Two-electron density-matrix bounds for silanol (H₃SiOH), (8e, 8o)

The model geometry is Cs, with these bond lengths in Å: Si–O 1.66; O–H1 0.96; Si–H2, Si–H3 1.49; Si–H4 1.48. Angles: H4–Si–O 106°, H2–Si–O 112°, H1–O–Si 120°. Dihedrals: H2–Si–O–H1 61°, H4–Si–O–H1 180°. H is the Coulomb Hamiltonian of 8 electrons in the 8 natural orbitals of a ¹A′ CASSCF/cc-pVDZ solution, with 9 inner orbitals (7 a′, 2 a″) kept full. This finite model is defined by its integrals in double precision, and its lower bounds say nothing about the continuum.

Orbitals (Cs labels; main atomic weights; outer means beyond the valence shells):
1 (a′): σ(Si–O, Si–H); H2/H3 1s 33%, Si 3s 28%, O 2p 21%
2 (a′): σ(Si–O, O–H1); O 2p 59%, Si 3p 17%
3 (a″): σ(Si–H2, Si–H3); H2/H3 1s 61%, Si 3p 35%
4 (a′): σ(O–H1); O 2p 61%, H1 1s 22%
5 (a′): σ*(Si–O, Si–H); Si 3s 36%, H2/H3 1s 33%
6 (a′): σ*(O–H1); H1 1s 56%, O 2p 23%, non-valence 10%
7 (a″): σ*(Si–H2, Si–H3); Si 3p 50%, H2/H3 1s 36%, non-valence 12%
8 (a′): partly outer

The determinant Φ with occupations |22220000⟩ lies at −366.1516 hartree. E is H's lowest singlet eigenvalue, in millihartree (mEh) from there, and −E will be called the correlation energy. How closely does each positivity condition bound E, and what does it forbid?

Energy bounds are rounded outwards (lower ones down, upper ones up). The gaps and percentages that follow come from the printed numbers, and are rounded down where marked ≥.

⟨H⟩ is linear in the one- and two-electron density matrices (the moments), so its minimum under conditions that every state obeys is a lower bound, here certified in interval arithmetic. The minimizing moments are called the optimum. With annihilators a, occupations n = a†a and their total N, ⟨B†B⟩ ≥ 0 for any linear combination B of monomials aa (D), a†a† (Q) or a†a (G). For aaa (T1) or a†aa (T2), the three-electron terms cancel in ⟨B†B + BB†⟩ ≥ 0. The moments are spin-invariant, and obey the sum rules ⟨X(N − 8)⟩ = ⟨XS_z⟩ = 0 for X = 1 or a†a. So the 8 electrons form 10 singlet and 18 triplet pairs, as do the 8 holes. The 616 distinct moments fill blocks of these sizes.
operators | A′ | A″
D, Q, spin 0 | 24 | 12
D, Q, spin 1 | 16 | 12
G, spin 0 | 40 | 24
G, spin 1 | 40 | 24
T1, spin 1/2 | 94 | 74
T1, spin 3/2 | 26 | 30
T2, spin 1/2 | 288 | 224
T2, spin 3/2 | 120 | 104

H couples Φ by V = 88 mEh to a function with occupations |12121010⟩ that lies Δ = 1918 above it, so those two alone reach about Δ/2 − √(V² + Δ²/4) = −4.0. Full CI (924 ¹A′ functions) gives a state Ψ with the leading weights |22220000⟩ 0.962, |12121010⟩ 0.0037, |22200200⟩ 0.0037, |21210200⟩ 0.0023, |22020020⟩ 0.0023, |22022000⟩ 0.0023 and occupations 1.986, 1.980, 1.979, 1.978, 0.026, 0.021, 0.015, 0.014. Ψ proves E ≤ −75.6221 and is numerically exact, so a lower bound's gap to that is its own slack. Among cheaper upper bounds, CISD (87 functions) gives −73.5, CISDT (299 functions) gives −73.62 and CISDTQ (625 functions) gives −75.600.

In the ladder, Pauli caps each spin orbital at one electron. An eigenvalue is the least value of a condition's mean square over B with coefficients of norm 1, and the last column has those below −10⁻⁵ of the next two conditions, at each optimum.
conditions | E ≥ | gap | gap over −E | seconds | eigenvalues
D | −4724 | 4648.3779 | 6147% | 0.3 | Q −3.0, G −12
D+Pauli | −4019 | 3943.3779 | 5215% | 0.2 | Q −1.0, G −6.0
DQ | −216.3 | 140.6779 | 186% | 0.2 | G −0.32, T1 −0.096
DG | −80.36 | 4.7379 | 6.3% | 0.3 | Q −0.015, T1 −0.014
DQG | −78.70 | 3.0779 | 4.1% | 0.5 | T1 −0.0046, T2 −0.0099
DQG+T1 | −76.343 | 0.7209 | 0.95% | 1.0 | T2 −0.0029
DQG+T2 | −75.7191 | 0.0970 | 0.13% | 6.3 | –
DQG+T1+T2 | −75.7190 | 0.0969 | 0.13% | 7.9 | –

D alone lets orbital 4 [σ(O–H1)] hold 3.62 electrons, and Pauli closes 15% of the D gap.

The D+Pauli optimum violates Q, for example on orbital 3 [σ(Si–H2, Si–H3)]. For B = a†₃↑a†₃↓, B†B = (1−n₃↑)(1−n₃↓) = 1 − n₃↑ − n₃↓ + n₃↑n₃↓ has the mean 0.006 in Ψ, but −0.901 in that optimum. In all, Q closes 96% of the D+Pauli gap. Imposing this inequality alone gives E ≥ −3571, or 12% of the gain from Q.

The DQ optimum violates G, for example on orbitals 6 [σ*(O–H1)] and 7 [σ*(Si–H2, Si–H3)]. For B = a†₆↑a₇↑, B†B = (1−n₆↑)n₇↑ = n₇↑ − n₆↑n₇↑ has the mean 0.007 in Ψ, but −0.024 in that optimum. In all, G closes 98% of the DQ gap. Imposing this inequality alone gives E ≥ −213.9, or 1.7% of the gain from G. All of G on these 2 orbitals gives E ≥ −213.8, or 1.8% of that gain.

The DG optimum violates Q, for example on orbitals 2 [σ(Si–O, O–H1)], 4 [σ(O–H1)] and 6 [σ*(O–H1)]. Take B₁ = a†₆↑a†₆↓, B₂ = a†₄↑a†₄↓ and B₃ = a†₂↑a†₂↓.
rounded mean of | Ψ | DG
B₁†B₁ = (1−n₆↑)(1−n₆↓) = 1 − n₆↑ − n₆↓ + n₆↑n₆↓ | 0.9861 | 0.9865
B₂†B₂ = (1−n₄↑)(1−n₄↓) = 1 − n₄↑ − n₄↓ + n₄↑n₄↓ | 0.0062 | 0.0063
B₃†B₃ = (1−n₂↑)(1−n₂↓) = 1 − n₂↑ − n₂↓ + n₂↑n₂↓ | 0.0041 | 0.0036
B₁†B₂ = a₆↓a₆↑a†₄↑a†₄↓ = a†₄↑a†₄↓a₆↓a₆↑ | −0.0613 | −0.0687
B₁†B₃ = a₆↓a₆↑a†₂↑a†₂↓ = a†₂↑a†₂↓a₆↓a₆↑ | −0.0295 | −0.0421
B₂†B₃ = a₄↓a₄↑a†₂↑a†₂↓ = a†₂↑a†₂↓a₄↓a₄↑ | 0.0020 | −0.0018
For B = B₁ + 7B₂ + 7B₃, the last column gives ⟨B†B⟩ = 0.9865 + 49×0.0063 + 49×0.0036 − 14×0.0687 − 14×0.0421 − 98×0.0018 = −0.2560, against 0.4156 in Ψ. In all, Q closes 35% of the DG gap. Imposing this 3×3 block alone gives E ≥ −80.34, or 1.2% of the gain from Q. All of Q on these 3 orbitals gives E ≥ −80.30, or 3.6% of that gain.

The DQG optimum violates T1, for example on orbitals 2 [σ(Si–O, O–H1)], 4 [σ(O–H1)], 6 [σ*(O–H1)] and 7 [σ*(Si–H2, Si–H3)]. Take B₁ = a₇↑a₆↓a₆↑, B₂ = a₇↑a₄↓a₄↑ and B₃ = a₇↑a₄↓a₂↑ (braces are anticommutators).
rounded mean of | Ψ | DQG
{B₁†, B₁} = n₆↑n₆↓n₇↑ + (1−n₆↑)(1−n₆↓)(1−n₇↑) = 1 − n₆↑ − n₆↓ − n₇↑ + n₆↑n₆↓ + n₆↑n₇↑ + n₆↓n₇↑ | 0.9792 | 0.9905
{B₂†, B₂} = n₄↑n₄↓n₇↑ + (1−n₄↑)(1−n₄↓)(1−n₇↑) | 0.0126 | 0.0053
{B₃†, B₃} = n₂↑n₄↓n₇↑ + (1−n₂↑)(1−n₄↓)(1−n₇↑) | 0.0087 | 0.0030
{B₁†, B₂} = [n₇↑ + (1−n₇↑)]a†₆↑a†₆↓a₄↓a₄↑ = a†₆↑a†₆↓a₄↓a₄↑ | −0.0613 | −0.0655
{B₁†, B₃} = [n₇↑ + (1−n₇↑)]a†₆↑a†₆↓a₄↓a₂↑ = a†₆↑a†₆↓a₄↓a₂↑ | 0.0345 | 0.0352
{B₂†, B₃} = [n₄↓n₇↑ − (1−n₄↓)(1−n₇↑)]a†₄↑a₂↑ = −(1 − n₄↓ − n₇↑)a†₄↑a₂↑ | −0.0017 | 0.0006
For B = B₁ + 8B₂ − 7B₃, the last column gives ⟨B†B + BB†⟩ = 0.9905 + 64×0.0053 + 49×0.0030 − 16×0.0655 − 14×0.0352 − 112×0.0006 = −0.1313, against 0.9385 in Ψ. In all, T1 closes 77% of the DQG gap. Imposing this 3×3 block alone gains next to nothing. All of T1 on these 4 orbitals gains next to nothing.

The DQG optimum violates T2, for example on orbitals 5 [σ*(Si–O, Si–H)], 6 [σ*(O–H1)] and 7 [σ*(Si–H2, Si–H3)]. Take B₁ = a†₅↓a₇↑a₆↑ and B₂ = a†₇↓a₆↑a₅↑.
rounded mean of | Ψ | DQG
{B₁†, B₁} = (1−n₅↓)n₆↑n₇↑ + n₅↓(1−n₆↑)(1−n₇↑) = n₅↓ − n₅↓n₆↑ − n₅↓n₇↑ + n₆↑n₇↑ | 0.0087 | 0.0136
{B₂†, B₂} = n₅↑n₆↑(1−n₇↓) + (1−n₅↑)(1−n₆↑)n₇↓ | 0.0045 | −0.0002
{B₁†, B₂} = [n₆↑ + (1−n₆↑)]a†₇↑a†₇↓a₅↓a₅↑ = a†₇↑a†₇↓a₅↓a₅↑ | 0.0036 | 0.0042
The last column's −0.0002 for B₂ is already impossible, and the cross term makes it worse. For B = B₁ − 3B₂, ⟨B†B + BB†⟩ = 0.0136 − 9×0.0002 − 6×0.0042 = −0.0134, against 0.0276 in Ψ. In all, T2 closes 97% of the DQG gap. Imposing this 2×2 block alone gains next to nothing. All of T2 on these 3 orbitals gains next to nothing.

T2 closes 87% of the DQG+T1 gap. Its eigenvalue −0.0029 at that optimum belongs to B = 0.50 n₆↑a₄↑ + 0.35 n₆↓a₄↑ − 0.31 n₆↑a₂↑ − 0.26 n₄↓a₄↑ − 0.21 n₆↓a₂↑ + …

The optima's moments, here and above, are uncertified. In this selection, n with no arrow counts both spins, and S is an orbital's spin.
rounded mean of | Ψ | DQG+T1+T2 | DQG+T1 | DQG | DQ
n₁ | 1.986 | 1.986 | 1.986 | 1.984 | 1.958
n₂ | 1.980 | 1.980 | 1.980 | 1.979 | 1.926
n₃ | 1.979 | 1.979 | 1.979 | 1.979 | 1.965
n₄ | 1.978 | 1.978 | 1.978 | 1.977 | 1.923
n₅ | 0.026 | 0.027 | 0.027 | 0.027 | 0.065
n₆ | 0.021 | 0.021 | 0.022 | 0.022 | 0.078
n₇ | 0.015 | 0.015 | 0.015 | 0.016 | 0.034
n₈ | 0.014 | 0.014 | 0.014 | 0.015 | 0.050
a†₆↑a†₆↓a₄↓a₄↑ | −0.061 | −0.061 | −0.062 | −0.065 | −0.110
a†₇↑a†₇↓a₃↓a₃↑ | −0.049 | −0.049 | −0.049 | −0.055 | −0.112
a†₅↑a†₅↓a₃↓a₃↑ | −0.048 | −0.048 | −0.048 | −0.052 | −0.058
S₅·S₇ | −0.005 | −0.005 | −0.004 | −0.004 | −0.009

So −75.7190 ≤ E ≤ −75.6221. CISD provably holds at least 73.5/78.70 ≥ 93.3% of the correlation energy by DQG, and 73.5/75.7190 ≥ 97.0% by DQG+T1+T2.